Exact dimer ground states of a spin-(3/2, 3/2, ½) chain with one dimer and a lone spin per cell

Each cell n ∈ ℤ has spins aₙ, bₙ and cₙ of lengths 3/2, 3/2 and ½ (ħ = 1), in that order. With Tₙ = aₙ + bₙ,

H = D + λV, D = Σₙ 0.5 Tₙ², V = Σₙ [bₙ·Tₙ₊₁ + cₙ·Tₙ₊₁].

Singlets on these dimers have energy 0. Bracket the range −λ₋ ≤ λ ≤ λ₊ in which no state is lower.

Bounds are rounded outwards (lower ones down, upper ones up). Percentages come from the printed bounds.

If C is a spin, or a sum of spins, outside a dimer of total spin T, and has length at most ℓ, then −r T²/2 ≤ C·T ≤ ℓ T²/2, with r = 1 for ℓ = ½ and ℓ + 1 otherwise, the triplet being the worst case. H ≥ 0 as long as each dimer's term in D pays for its terms in λV.

For λ > 0, the terms of V, grouped by dimer, obey (bₙ₋₁ + cₙ₋₁)·Tₙ ≥ −3 Tₙ²/2, so λ₊ ≥ 1/3.

Any state with ⟨λV⟩ < 0 wins once |λ| > ⟨D⟩/|⟨V⟩|. Trial states that gained little or nothing are left out. As a product state that repeats every two cells, couple c₁ + b₂ (spin 2) with a₂ to total spin ½, pointing down, so that ⟨c₁·a₂⟩ = −9/8, ⟨a₂·b₂⟩ = −27/8, ⟨cᶻ₁⟩ = −1/4, ⟨bᶻ₂⟩ = −3/4 and ⟨aᶻ₂⟩ = 1/2; likewise c₂ + b₃ with a₃, pointing up. Per cell this has ⟨D⟩ = 3/8 and ⟨V⟩ = −9/16, so λ₊ ≤ 2/3. The best state of a finite run, with singlets and unpolarized lone spins elsewhere, gives λ₊ ≤ 0.5102 on a₁…b₂ (total spin ½) and 0.4580 on c₁…b₃ (0). Matrix-product states of bond dimension χ give λ₊ ≤ 0.9358/2.0965 ≤ 0.4464 (χ = 4), 0.7863/1.9003 ≤ 0.4138 (χ = 8), 0.7152/1.7557 ≤ 0.4074 (χ = 16) and 0.7036/1.7314 ≤ 0.4064 (χ = 32). Sharing each term among its copies in a cluster, equally or optimally, gives these lower bounds on λ₊:

best cluster tried of each length | equal shares | optimized | short of 0.4064 by | time
b₁…b₂ | 0.333 | 0.333 | 18% | 0.03 s
b₁…c₂ | 0.333 | 0.333 | 18% | 0.03 s
b₁…a₃ | 0.333 | 0.333 | 18% | 0.03 s
b₁…b₃ | 0.333 | 0.379 | 6.7% | 0.5 s
b₁…c₃ | 0.333 | 0.379 | 6.7% | 2 s

So 0.379 ≤ λ₊ ≤ 0.4064. The lower bound comes from the row b₁…b₃, and the upper from the state with χ = 32, by separate certificates that are not printed.

For λ < 0, the terms of −V, grouped by dimer, obey −(bₙ₋₁ + cₙ₋₁)·Tₙ ≥ −2 Tₙ²/2, so λ₋ ≥ 1/2.

As a product state that repeats every cell, point a₁, b₁, c₁ up. Per cell this has ⟨D⟩ = 6 and ⟨V⟩ = 6, so λ₋ ≤ 1. Finite runs give λ₋ ≤ 0.7155 on a₁…b₂ (total spin 3/2) and 0.6766 on c₁…b₃ (2). Matrix-product states give λ₋ ≤ 1.4005/2.1620 ≤ 0.6478 (χ = 4), 0.8431/1.4524 ≤ 0.5805 (χ = 8), 0.6390/1.1185 ≤ 0.5714 (χ = 16) and 0.5814/1.0233 ≤ 0.5682 (χ = 32). Clusters give these lower bounds on λ₋:

best cluster tried of each length | equal shares | optimized | short of 0.5682 by | time
b₁…b₂ | 0.4999 | 0.4999 | 12% | 0.02 s
b₁…c₂ | 0.4999 | 0.4999 | 12% | 0.02 s
c₁…b₃ | 0.400 | 0.512 | 9.9% | 0.05 s
b₁…b₃ | 0.4999 | 0.524 | 7.8% | 0.5 s
b₁…c₃ | 0.4999 | 0.524 | 7.8% | 2 s

So 0.524 ≤ λ₋ ≤ 0.5682. The lower bound comes from the row b₁…b₃, and the upper from the state with χ = 32, by separate certificates that are not printed.